The hyperfine ground state of a donor with 49 nuclei

A spin 1/2, S₁, has H = Σ A S₁·I (model values, MHz) with 1 × ²⁰⁹Bi (I = 9/2, A = 20), 6 × ²⁹Si (I = 1/2, A = 15), 6 × ²⁹Si (I = 1/2, A = 12), 12 × ²⁹Si (I = 1/2, A = 6) and 24 × ²⁹Si (I = 1/2, A = 3). Bound the lowest energy E₀.

Bounds are rounded outwards (lower ones down, upper ones up), term by term in the sums for δ. Errors come from the printed bounds.

E₀ is at least the sum of the minima of H's parts, and for spins a ≤ b a dot product lies between −a(b+1) and ab. Nucleus by nucleus, E₀ ≥ −20×(1/2)×(9/2 + 1) − 6×15×(1/2)×(1/2 + 1) − 6×12×(1/2)×(1/2 + 1) − 12×6×(1/2)×(1/2 + 1) − 24×3×(1/2)×(1/2 + 1) = −284.5.

Call the groups' total spins S₂ to S₆. A star of bonds has no sign problem, so by Perron–Frobenius the ground state has each at its largest size, K = 9/2 for S₂, 6×1/2 = 3 for S₃, 6×1/2 = 3 for S₄, 12×1/2 = 6 for S₅ and 24×1/2 = 12 for S₆. Lieb–Mattis gives its total spin, S = |9/2 + 3 + 3 + 6 + 12 − 1/2| = 28. The collinear state gives E₀ ≤ −(1/2)×(20×9/2 + 15×3 + 12×3 + 6×6 + 3×12) = −121.5, and group by group E₀ ≥ −20×(1/2)×(9/2 + 1) − 15×(1/2)×(3 + 1) − 12×(1/2)×(3 + 1) − 6×(1/2)×(6 + 1) − 3×(1/2)×(12 + 1) = −149.5.

Slice the couplings into nested layers, each with one coupling to a sum of spins S(…):
  5 S₁·S₂ ≥ −5×(1/2)×(9/2 + 1) = −13.75
  3 S₁·S(2,3) ≥ −3×(1/2)×(15/2 + 1) = −12.75
  6 S₁·S(2,3,4) ≥ −6×(1/2)×(21/2 + 1) = −34.5
  3 S₁·S(2,3,4,5) ≥ −3×(1/2)×(33/2 + 1) = −26.25
  3 S₁·S(2…6) ≥ −3×(1/2)×(57/2 + 1) = −44.25
So E₀ ≥ −131.5.

For spin 1/2 and A > 0 the ground state has every group up and the central spin down, mixed with single flip-flops. Its energy is −ΣAK/2 − δ, where the secular equation reads δ = Σ A²K/(2ΣAK + 2δ − A). Here 2ΣAK = 486 and A²K = 20²×9/2 = 1800, 15²×3 = 675, 12²×3 = 432, 6²×6 = 216, 3²×12 = 108. The right side falls with δ, so upper and lower bounds alternate, starting from half the largest A:
  δ ≤ 10 gives δ ≥ 1800/486 + 675/491 + 432/494 + 216/500 + 108/503 ≥ 3.703 + 1.374 + 0.874 + 0.432 + 0.214 = 6.597
  δ ≥ 6.597 gives δ ≤ 1800/479.194 + 675/484.194 + 432/487.194 + 216/493.194 + 108/496.194 ≤ 3.757 + 1.395 + 0.887 + 0.438 + 0.218 = 6.695
  δ ≤ 6.695 gives δ ≥ 1800/479.39 + 675/484.39 + 432/487.39 + 216/493.39 + 108/496.39 ≥ 3.7547 + 1.3935 + 0.8863 + 0.4377 + 0.2175 = 6.6897
  δ ≥ 6.6897 gives δ ≤ 1800/479.3794 + 675/484.3794 + 432/487.3794 + 216/493.3794 + 108/496.3794 ≤ 3.7549 + 1.3936 + 0.8864 + 0.4378 + 0.2176 = 6.6903
So E₀ ≥ −(486/4 + 6.6903) = −128.1903, and E₀ ≤ −128.1897.

From above, couple spins of sizes a and b to c (a ⊗ b → c), step by step. In a coupled state Sᵢ acts as gᵢS(X) (projection theorem), with g = 1 at first. Joining X to Y adds the energy G times the product S(X)·S(Y), where G = Σ A gᵢgⱼ over the bonds between them:
  Align S(2,3,4,5) to 33/2: g = 2/11 for spin 3, 3/11 for spin 9/2 and 4/11 for spin 6.
  S₁ with S(2,3,4,5), 1/2 ⊗ 33/2 → 16: product (272 − 0.75 − 288.75)/2 = −8.75, G = 20×(3/11) + 15×(2/11) + 12×(2/11) + 6×(4/11) = 138/11, energy −2415/22; g scales by (0.75 − 8.75)/272 = −1/34 and 35/34.
  S(1…5) with S₆, 16 ⊗ 12 → 28: product (812 − 272 − 156)/2 = 192, G = 3×(−1/34) = −3/34, energy −288/17.
So E₀ ≤ −2415/22 − 288/17 < −126.71, with S = 28.

Diagonalizing 6 states certifies −128.1902 ≤ E₀ ≤ −128.1901 MHz. Measured from the upper end, and relative to the 6.6901 that it gains below the collinear state, the errors are 2336% for nuclei, 319% for groups, 49% for layers, <0.01% for δ's lower bound on E₀ and 22% for the coupled state. At total Sᶻ = 28, ⟨Sᶻ⟩ ≈ −0.473 for S₁, 4.485 for S₂, 2.994 for S₃, 2.996 for S₄, 5.998 for S₅ and 11.999 for S₆, which add up to it apart from rounding.